Rydberg blockade on a 10-site patch of the square lattice, at detuning Δ = 2

10 atoms sit on a square grid of spacing 1 (dots are empty):
  .  .  .  1  .
  .  .  .  2  .
  .  .  3  4  .
  5  6  7  8  9
  .  .  . 10  .
A radius of 1.2 blockades 10 pairs: 1–2, 2–4, 3–4, 3–7, 4–8, 5–6, 6–7, 7–8, 8–9, 8–10. No such pair may be doubly excited. In units of half the Rabi frequency, H = −Σ σˣᵢ − Δk on the allowed configurations, where k counts excited atoms and Δ = 2. Bound the lowest energy E₀.

Bounds, including those on Hψ/ψ, ⟨k⟩ and the cliques' levels, are rounded outwards (lower ones down, upper ones up). Widths come from the printed bounds.

Keeping the blockade only inside the cliques {1,2}, {3,7}, {4}, {5,6}, {8,9}, {10} enlarges the space, which can only lower the energy. Each clique is then a superatom whose drive grows as √size, with lowest level −(2 + √(4 + 4×2))/2 > −2.733 and −(2 + √(4 + 4×1))/2 > −2.415, so E₀ ≥ −4×2.733 − 2×2.415 = −15.762.

Off-diagonal elements are ≤ 0, so E₀ ≥ min Hψ/ψ for any ψ > 0 (Barta). The N(k) configurations with k excitations leave at most F(k) atoms free to be excited. Take ψ = 1.52ᵏ. Then Hψ/ψ (last column) is lowest for an excited set that leaves the most free:
k | N | such a set | its free atoms | F | −k/1.52 − 2k − 1.52F ≥
0 | 1 | {} | {1…10} | 10 | −15.2
1 | 10 | {1} | {3…10} | 8 | −14.82
2 | 35 | {9,10} | {1…7} | 7 | −15.96
3 | 55 | {1,9,10} | {3…7} | 5 | −15.58
4 | 40 | {1,4,9,10} | {5,6,7} | 3 | −15.2
5 | 12 | {1,4,5,7,9} | {10} | 1 | −14.81
6 | 1 | {1,4,5,7,9,10} | {} | 0 | −15.95
So this ψ gives E₀ ≥ −15.96. From above, ψ = 2.8ᵏ weights the rows by N×7.84ᵏ ≈ 1, 78.4, 2151, 26,504, 151,121, 355,436, 232,218. The unrounded weights give ⟨k⟩ ≥ 5.027, so E₀ ≤ −(2 + 2/2.8)⟨k⟩ ≤ −13.64.

Now let ψ be any function of k. Barta gives E₀ ≥ −15.24 if every ratio r(k) = ψ(k+1)/ψ(k) has F(k)r(k) ≤ 15.24 − 2k − k/r(k−1). Rounding each down:
  r(0) = 15.24/10 → 1.524
  r(1) = (15.24 − 2 − 1/1.524)/8 → 1.572
  r(2) = (15.24 − 4 − 2/1.572)/7 → 1.423
  r(3) = (15.24 − 6 − 3/1.423)/5 → 1.426
  r(4) = (15.24 − 8 − 4/1.426)/3 → 1.478
  r(5) = (15.24 − 10 − 5/1.478)/1 → 1.857
and finally 15.24 − 12 − 6/1.857 ≈ 0.0090 ≥ 0. This is a tridiagonal eigenproblem with squared off-diagonals (k+1)F(k) = 10, 16, 21, 20, 15, 6. Rayleigh's upper bound replaces F(k) by its mean (k+1)N(k+1)/N(k), giving 10, 2²×35/10 ≈ 14.0, 3²×55/35 ≈ 14.1, 4²×40/55 ≈ 11.6, 5²×12/40 ≈ 7.50, 6²×1/12 ≈ 3.00.

Or each excited atom brings its own factor:
atoms | neighbours | factor | true occupation ≈
1, 5 | 1: {2} | 1.96 | 0.84
9, 10 | 9: {8} | 2.27 | 0.85
2, 6 | 2: {1,4} | 0.74 | 0.004
3 | 3: {4,7} | 0.74 | 0.005
4, 7 | 4: {2,3,8} | 1.96 | 0.84
8 | 8: {4,7,9,10} | 0.35 | <0.0001
Of the 154 configurations, none is worse than the first of these three:
  none excited, all free: −4×1.96 − 3×0.74 − 0.35 − 2×2.27 ≥ −14.950
  {2,3,6} excited, {8,9,10} free: −6 − 3/0.74 − 0.35 − 2×2.27 ≥ −14.945
  {9,10} excited, {1…7} free: −4 − 2/2.27 − 4×1.96 − 3×0.74 ≥ −14.942
So E₀ ≥ −14.950, against −15.96 with one factor.

Barta's and Rayleigh's bounds, each optimized separately, with parameters counted after symmetry and widths relative to the 2.5119 that driving provably gains below −12:
  ψ(k), from the two tridiagonal eigenvalues (6 parameters): [−15.2375, −13.7201], 60%
  a factor per excited atom (6 parameters): [−14.9278, −14.5102], 17%
  × a function of k (11 parameters): [−14.7509, −14.5105], 9.6%
  × a factor per free atom (15 parameters): [−14.5230, −14.5118], 0.45%
  × pair factors at distance 2 in the blockade graph (20 parameters): [−14.5224, −14.5119], 0.42%
  eigenvector (all 154 configurations): [−14.5120, −14.5119]

Elsewhere ψ(k) gives [−2.27, −2.16] at Δ = −4, [−7.69, −6.37] at Δ = 0 and [−120.31, −120.15] at Δ = 20. For large Δ the ends approach −6Δ − 6/Δ and −6Δ − 3.00/Δ.